Cutting planes from counting electrons and coupling spins: 6 electrons in 6 orbitals of FeCl(CO)₂⁻

FeCl(CO)₂⁻, trigonal planar at the metal. It lies in the yz plane. We keep 6 electrons in 6 localized ROHF/def2-SVP orbitals of the triplet, and freeze the other 66. Filled in the mean field: 1 = dxz(Fe), 2 = dxy(Fe). Half filled: 3 = px(C3) + px(C5), 4 = d(Fe). Empty: 5 = px(C3) − px(C5), 6 = dyz(Fe).

H = Σ h_pq E_pq + ½ Σ (pq|rs)(E_pq E_rs − δ_qr E_ps), where E_pq = a_p†a_q + b_p†b_q, and a and b annihilate up and down electrons. Our bounds are for this finite model, defined by these rounded integrals, with h_pq = h_qp, (pq|rs) = (qp|rs) = (rs|pq) and all others zero. All energies are in millihartree.
h11 = −3588, h22 = −3387, h33 = −1484, h44 = −3544, h55 = −1383, h66 = −3512, h13 = −358, h25 = 654
(11|11) = 842, (11|22) = 726, (11|33) = 308, (11|44) = 787, (11|55) = 312, (11|66) = 792, (22|22) = 731, (22|33) = 308, (22|44) = 729, (22|55) = 322, (22|66) = 738, (33|33) = 278, (33|44) = 305, (33|55) = 300, (33|66) = 304, (44|44) = 817, (44|55) = 308, (44|66) = 767, (55|55) = 359, (55|66) = 318, (66|66) = 874
(12|12) = 30, (13|13) = 24, (14|14) = 22, (15|15) = 7, (16|16) = 32, (23|23) = 21, (24|24) = 22, (25|25) = 63, (26|26) = 29, (34|34) = 9, (35|35) = 109, (36|36) = 3, (45|45) = 3, (46|46) = 34, (56|56) = 5
(11|13) = 103, (11|25) = −161, (22|13) = 80, (22|25) = −158, (33|13) = 1, (33|25) = −3, (44|13) = 94, (44|25) = −163, (55|13) = −3, (55|25) = 5, (66|13) = 96, (66|25) = −164
(12|15) = −8, (12|35) = −12, (12|46) = −15, (13|25) = −33, (14|26) = 7, (14|34) = 3, (14|56) = −3, (15|23) = −10, (15|35) = −20, (15|46) = 5, (16|24) = 10, (16|36) = 7, (16|45) = −3, (23|35) = 39, (23|46) = −2, (24|36) = 3, (24|45) = −7, (26|34) = 2, (26|56) = −10, (35|46) = 3

How far can a lower bound on the energy E of the lowest triplet be raised by linear inequalities that can be derived by hand, with no new matrix conditions? The variational 2-RDM (two-electron reduced density matrix) lower bound, or bootstrap, is a semidefinite program. Its unknowns are the one- and two-body moments (expectation values), and it minimizes ⟨H⟩ under conditions that the true state meets. The moments that it finds, the minimizer, need not be those of any state. They can be taken real, and averaged over spin rotations and the changes of orbitals' signs that leave H unchanged. For an open shell, averaging over rotations makes the program smaller but the bound weaker. We start with the sum rules ⟨N⟩ = 6, ⟨E_pq N⟩ = 6⟨E_pq⟩ and ⟨S²⟩ = 2, and with ⟨O†O⟩ ≥ 0 for every O that removes two electrons (the P condition), adds two (Q) or moves one (G). At each step we try several further conditions, and keep the cheapest that gains at least nine tenths as much as the best.

For orbital 1, say, n1 = E11, m1 = 2 − n1, q1 = n1 − 1, S1 is its spin, and z1, s1 and d1 project on zero, single and double occupation. A configuration lists the number of electrons in each orbital. The upper bound comes from a trial state, here the lowest triplet eigenvector, at −10165.175. Its main configurations, with their weights rounded down, are 121101 63.2%, 220101 24.5%, 210111 6.5%, 111111 3.6%, 101121 0.56%, 202101 0.34%. Numbers are computed in floating point unless they are called proved. Proved bounds are rounded outwards. Unproved energies and gains can be off by 1 in their last digit, as we round them so that they add up. Working uses the printed numbers, an expectation value given without working uses the unrounded moments, and a 0 may be a small number rounded.

Step 1. P, Q and G give −10189.261, which leaves a gap of 24.086. We show a few of the moments, rounded, in units of 10⁻³. We mostly pick ones that differ a lot from the trial state's, or that a test below depends on.
moment | meaning | trial state | minimizer
d5 | orbital 5 doubly occupied | 10 | 22
m2 | holes in dxy(Fe) | 130 | 257
m2n5 | holes in dxy(Fe) times electrons in orbital 5 | 139 | 264
m2q6 | holes in dxy(Fe) times excess electrons in dyz(Fe) | −1 | 26
S3·S4 | spin correlation of orbital 3 and d(Fe) | −188 | 26
E52 | an electron from dxy(Fe) to orbital 5 | 211 | 233
E62² | a pair from dxy(Fe) to dyz(Fe) | 0 | −13
Against the trial state, the minimizer changes the terms of H that move no electrons by +15.92. Among the others, it saves most on moving an electron from dxy(Fe) to orbital 5 (−26.08).

To find the numbered tests, we scan thousands of simple inequalities at the minimizer, and pick a few that it breaks, favouring short ones with a large estimated gain.

(1) An orbital that is empty or doubly occupied acts as a spin ½ (Anderson's pseudospin), which adding a pair flips. W = ¼[(n2 − 1)(n6 − 1) + (E26² + E62²)] is a product of the pseudospins of dxy(Fe) and dyz(Fe). It is ¼ or −¾ if neither is singly occupied, and otherwise 0. So W ≥ −¾(1 − s6).
⟨¾(1 − s6) + W⟩ = ⟨¾ + ¼ q6 − ¾ s6 − ¼ m2q6 + ½ E62²⟩ = 750 + ¼(−7) − ¾(992) − ¼(26) + ½(−13) = −8.75, which is impossible. The trial state gives 1.1.

(2) X = m2 − n5, or 2 less the electrons in dxy(Fe) and orbital 5, takes integer values, so X² ≥ X.
⟨X⟩ = ⟨m2 − n5⟩ = 257 − 181 = 76
⟨X²⟩ = ⟨m2 + n5 + 2 z2 + 2 d5 − 2 m2n5⟩ = 257 + 181 + 2(33) + 2(22) − 2(264) = 20
⟨½X(X − 1)⟩ = ½(20) − ½(76) = −28, which is impossible. The trial state gives 6.8. Mixing in 28/34.8 ≈ 80% of the trial state would repair it, so alone it can close at most that much of the gap.

(3) While d(Fe) holds one electron, the other orbitals have spin ½ or 3/2, to make 1 in all. Then S4·S = ½(S² + S4² − (S − S4)²) is 1 or −½. So S4·S ≤ s4.
⟨S4·S⟩ = ⟨¾ s4 + S1·S4 + S2·S4 + S3·S4 + S4·S5 + S4·S6⟩ = ¾(947) + 143 + 29 + 26 + (−83) + 230 ≈ 1055
⟨s4 − S4·S⟩ = 947 − 1055 = −108, which is impossible. The trial state gives 51. So alone it can close at most 108/159 ≈ 68% of the gap.

A condition's cost is its number of Lagrange multipliers: one for an equation or inequality, and r(r + 1)/2 for each spin block with r rows, which makes 2034 for P, Q and G. Its gain is the rise in the bound when we add it and solve again.
condition | cost | gain
(1) alone | 1 | 0.138
(2) alone | 1 | 0.637
(3) alone | 1 | 1.082
(3) for every choice of orbitals | 6 | 1.082
(2) for every choice of orbitals | 15 | 0.637
(1) for every choice of orbitals | 30 | 0.196
We keep (3) alone, and the gap falls to 23.004.

Step 2.
moment | meaning | trial state | minimizer
m1q4 | holes in dxz(Fe) times excess electrons in d(Fe) | 0 | 53
n5q6 | electrons in orbital 5 times excess electrons in dyz(Fe) | 0 | 23
S3·S4 | spin correlation of orbital 3 and d(Fe) | −188 | −78
S4·S5 | spin correlation of d(Fe) and orbital 5 | −29 | −94
E52 | an electron from dxy(Fe) to orbital 5 | 211 | 234

(4) W = ¼[(n5 − 1)(n6 − 1) + (E56² + E65²)] is a product of the pseudospins of orbital 5 and dyz(Fe). It is ¼ or −¾ if neither is singly occupied, and otherwise 0. So W ≤ ¼(1 − s6).
⟨¼(1 − s6) − W⟩ = ⟨¼ + ¼ q6 − ¼ s6 − ¼ n5q6 − ½ E56²⟩ = 250 + ¼(−4) − ¼(995) − ¼(23) − ½(2) = −6.5, which is impossible. The trial state gives 0.3.

(5) X = m1 − q3 − q4, or 4 less the electrons in dxz(Fe), orbital 3 and d(Fe), takes integer values, so X² ≥ X.
⟨X⟩ = ⟨m1 − q3 − q4⟩ = 654 − (−308) − 39 = 923
⟨X²⟩ = ⟨2 + m1 + 2 z1 − s3 − s4 − 2 m1q3 − 2 m1q4 + 2 q3q4⟩ = 2000 + 654 + 2(10) − 642 − 959 − 2(29) − 2(53) + 2(−26) = 857
⟨½X(X − 1)⟩ = ½(857) − ½(923) = −33, which is impossible. The trial state gives 7.5. So alone it can close at most 33/40.5 ≈ 81% of the gap.

(6) While orbital 5 holds one electron, the other orbitals have spin ½ or 3/2, to make 1 in all. Then S5·S = ½(S² + S5² − (S − S5)²) is 1 or −½. So S5·S ≥ −½ s5.
⟨S5·S⟩ = ⟨¾ s5 + S1·S5 + S2·S5 + S3·S5 + S4·S5 + S5·S6⟩ = ¾(142) + (−38) + (−69) + (−19) + (−94) + (−43) = −156.5
⟨½ s5 + S5·S⟩ = ½(142) + (−156.5) = −85.5, which is impossible. The trial state gives 11.8.

A triangle inequality says that the probabilities of an occupation pattern on three spin orbitals and of its opposite have a nonnegative sum.
condition | cost | gain
(4) alone | 1 | 0.148
(5) alone | 1 | 0.598
(6) alone | 1 | 0.708
(2) alone | 1 | 0.589
(6) for every choice of orbitals | 6 | 0.708
(2) for every choice of orbitals | 15 | 0.589
(5) for every choice of orbitals | 20 | 0.615
(4) for every choice of orbitals | 30 | 0.185
all triangle inequalities | 440 | 0.535
We keep (6) alone, and the gap falls to 22.296.

Step 3.
moment | meaning | trial state | minimizer
m2 | holes in dxy(Fe) | 130 | 261
z2 | dxy(Fe) empty | 12 | 34
m2q4 | holes in dxy(Fe) times excess electrons in d(Fe) | 1 | 117
S3·S4 | spin correlation of orbital 3 and d(Fe) | −188 | −97
E52 | an electron from dxy(Fe) to orbital 5 | 211 | 224

(7) X = m2 − q4, or 3 less the electrons in dxy(Fe) and d(Fe), takes integer values, so X² ≥ X.
⟨X⟩ = ⟨m2 − q4⟩ = 261 − 48 = 213
⟨X²⟩ = ⟨1 + m2 + 2 z2 − s4 − 2 m2q4⟩ = 1000 + 261 + 2(34) − 948 − 2(117) = 147
⟨½X(X − 1)⟩ = ½(147) − ½(213) = −33, which is impossible. The trial state gives 12.7. So alone it can close at most 33/45.7 ≈ 72% of the gap.

condition | cost | gain
(7) alone | 1 | 0.178
(5) alone | 1 | 0.540
(7) for every choice of orbitals | 15 | 0.206
(5) for every choice of orbitals | 20 | 0.621
all triangle inequalities | 440 | 0.300
We keep (5) for every choice of orbitals, and the gap falls to 21.675.

In one more step we solve with 6 conditions, but the one that we would keep narrows the gap by under 1%. We stop without it.

Erdahl's T1 condition is ⟨O†O + OO†⟩ ≥ 0 for any sum O of products of three annihilators. The three-body terms cancel. T2 is like T1, but for products of a creator followed by two annihilators. T2′ extends T2 by letting each of its two squares add its own single annihilators, on any of the same orbitals, to O.
These three additions cost 22, and close 10% of the gap. Leaving out each addition in turn would lose 1.163, 0.714 and 0.621. For comparison, P, Q and G would leave 13.961 with all of T1 at a cost of 2695, or 4.827 with all of T2′ at a cost of 30201. On top of all of T2′, our inequalities would still gain 0.219, so it doesn't imply them all.

For the member of the multiplet with Sz = S, which S₊ annihilates, instead of the average over rotations, P, Q and G alone would cost 5772 and leave an energy gap of 10.997.

For the conditions that we kept, the Lagrange multipliers write H as a constant plus terms with nonnegative expectation values (a sum-of-squares certificate, too long to print). Rounding them and the trial state, checking in exact arithmetic and rounding the result outwards proves −10186.850 ≤ E ≤ −10165.174.
Evaluating the certificate in the trial state shows where the remaining gap is, rounded so as to add up: 3.174 in P, 1.334 in Q, 15.975 in G, 0.740 in (3), 0.187 in (6) and 0.265 in (5) for every choice of orbitals.